Free energy of a mixed-spin Heisenberg cluster of six sites

Quantum spins a of size 5/2 and b, c, d, e, f of size 1 have H = ΣJ S·S′ = a·b + a·c + a·d + a·f + 3 (b·c + b·d + c·d + e·f). With ħ and Boltzmann's constant 1, bound F = −T ln Z at T = 5.

Bounds are rounded outwards (lower ones down, upper ones up), and the gaps between them come from the printed numbers.

There are 6 × 3⁵ = 1458 states. With X = S(S + 1) = 35/4 and 2, the means mₙ of Hⁿ over them are m₁ = 0, m₂ = ΣJ²XX′/3 = (4×2×(35/4) + 4×9×2²)/3 = 214/3 and, with four triangles, abc, abd, acd and bcd, m₃ = (2/3)ΣΠ(JX) − ΣJ³XX′/6 = (2/3)(3×105 + 216) − 502/6 = 811/3. Exact integer traces give the next ones as 28253/2, 1552345/12, 300050501/72, 8194103603/144.

Adding angular momenta, a·(b + c + d + f) ≥ −25/2, 3 (b·c + b·d + c·d) ≥ −9 and 3 e·f ≥ −6, so H ≥ −55/2. Parallel spins give the ceiling 22.

Z/1458 is the mean over the spectrum of φ(x) = exp(−(1/5)x), whose derivatives alternate in sign. A Gauss, Radau or Lobatto rule replaces the spectrum by a few weighted nodes with the same first K moments. It fixes none, one or both of those two ends as nodes, and the others are the roots of an orthogonal polynomial. By Hermite's remainder it overestimates Z if it has a node at −55/2, and otherwise underestimates it.
K = 2: Radau gives (856/9931) φ(−55/2) + 0.9138 φ(428/165) ≈ 21.091 + 0.544, so F ≥ −51.796.
   Radau gives (726/833) φ(−107/33) + (107/833) φ(22) ≈ 1.66696 + 0.00158, so F ≤ −38.983.
K = 3: Lobatto gives 0.033864 φ(−55/2) + 0.87445 φ(−1.2417) + 0.09169 φ(22) ≈ 8.2862 + 1.1210 + 0.0011, so F ≥ −47.633.
   Gauss, from the roots of 642x² − 2433x − 45796, gives 0.60946 φ(−6.7610) + 0.3905 φ(10.55) ≈ 2.3561 + 0.0473, so F ≤ −40.808.
K = 4: Radau, from the roots of 506624x² − 3903321x − 30994468, gives 0.011197 φ(−55/2) + 0.6952 φ(−4.867) + 0.2936 φ(12.57) ≈ 2.740 + 1.840 + 0.024, so F ≥ −44.059.
   Radau, from the roots of 211406x² + 785517x − 9935584, gives 0.42455 φ(−8.9606) + 0.52854 φ(5.2449) + 0.046912 φ(22) ≈ 2.548 + 0.185 + 0.001, so F ≤ −41.452.
K = 5: Lobatto, from the roots of x² + 0.3482x − 51.18, gives 0.0043053 φ(−55/2) + 0.51834 φ(−7.3302) + 0.4384 φ(6.982) + 0.03896 φ(22) ≈ 1.0535 + 2.2455 + 0.1085 + 0.0005, so F ≥ −42.555.
   Gauss, from the roots of x³ − 7.05589x² − 171.295x + 232.987, gives 0.280598 φ(−10.8008) + 0.582146 φ(1.3031) + 0.137256 φ(16.554) ≈ 2.433 + 0.449 + 0.005, so F ≤ −41.725.
K = 6: Radau, from the roots of x³ − 11.2282x² − 139.149x + 488.245, gives 0.00169660 φ(−55/2) + 0.366955 φ(−9.3207) + 0.52272 φ(2.9819) + 0.108628 φ(17.567) ≈ 0.415 + 2.367 + 0.288 + 0.003, so F ≥ −42.038.
   Radau, from the roots of x³ + 2.922x² − 134.2x − 235.9, gives 0.18258 φ(−12.284) + 0.5555 φ(−1.731) + 0.2346 φ(11.09) + 0.02736 φ(22) ≈ 2.130 + 0.785 + 0.026 + 0.0003, so F ≤ −41.818.

Twenty traces took 0.7 s. Gaps are relative to −T ln 1458 − F, which is 5.43 at the last row's midpoint, and K = 11 is skipped.
K | F ≥ | F ≤ | gap
6 | −42.038 | −41.818 | 4.1%
7 | −41.893 | −41.844 | 0.90%
8 | −41.862 | −41.851 | 0.20%
9 | −41.8546 | −41.8525 | 0.039%
10 | −41.85326 | −41.85291 | 0.0064%
12 | −41.8529872 | −41.8529793 | 0.00015%
13 | −41.85298156 | −41.85298056 | 1.8×10⁻⁵%
For the lower bound at K = 6, the bond-by-bond floor −38 gives −42.331, and the floor −16.99 from a certified diagonalization gives −41.895.

The susceptibility has χT = tr M²e^(−H/T)/Z, with M = ΣSᶻ. The same rules bound that trace, on the spectrum weighted by M², and it is divided by the opposite bound on Z. The mean of M² over all states is ΣX/3 = 25/4, that of M²H is (2/9)ΣJXX′ = 236/9, and higher powers of H give 10693/18, 265117/36, 33779555/216, 1151253133/432. With K = 12:
T | F ≥ | F ≤ | χT ≥ | χT ≤
20 | −147.365 | −147.364 | 5.117 | 5.118
10 | −75.958 | −75.957 | 4.295 | 4.296
5 | −41.853 | −41.852 | 3.255 | 3.256
5/2 | −26.780 | −26.773 | 2.31 | 2.34
5/4 | −22.10 | −20.84 | 0.65 | 8.09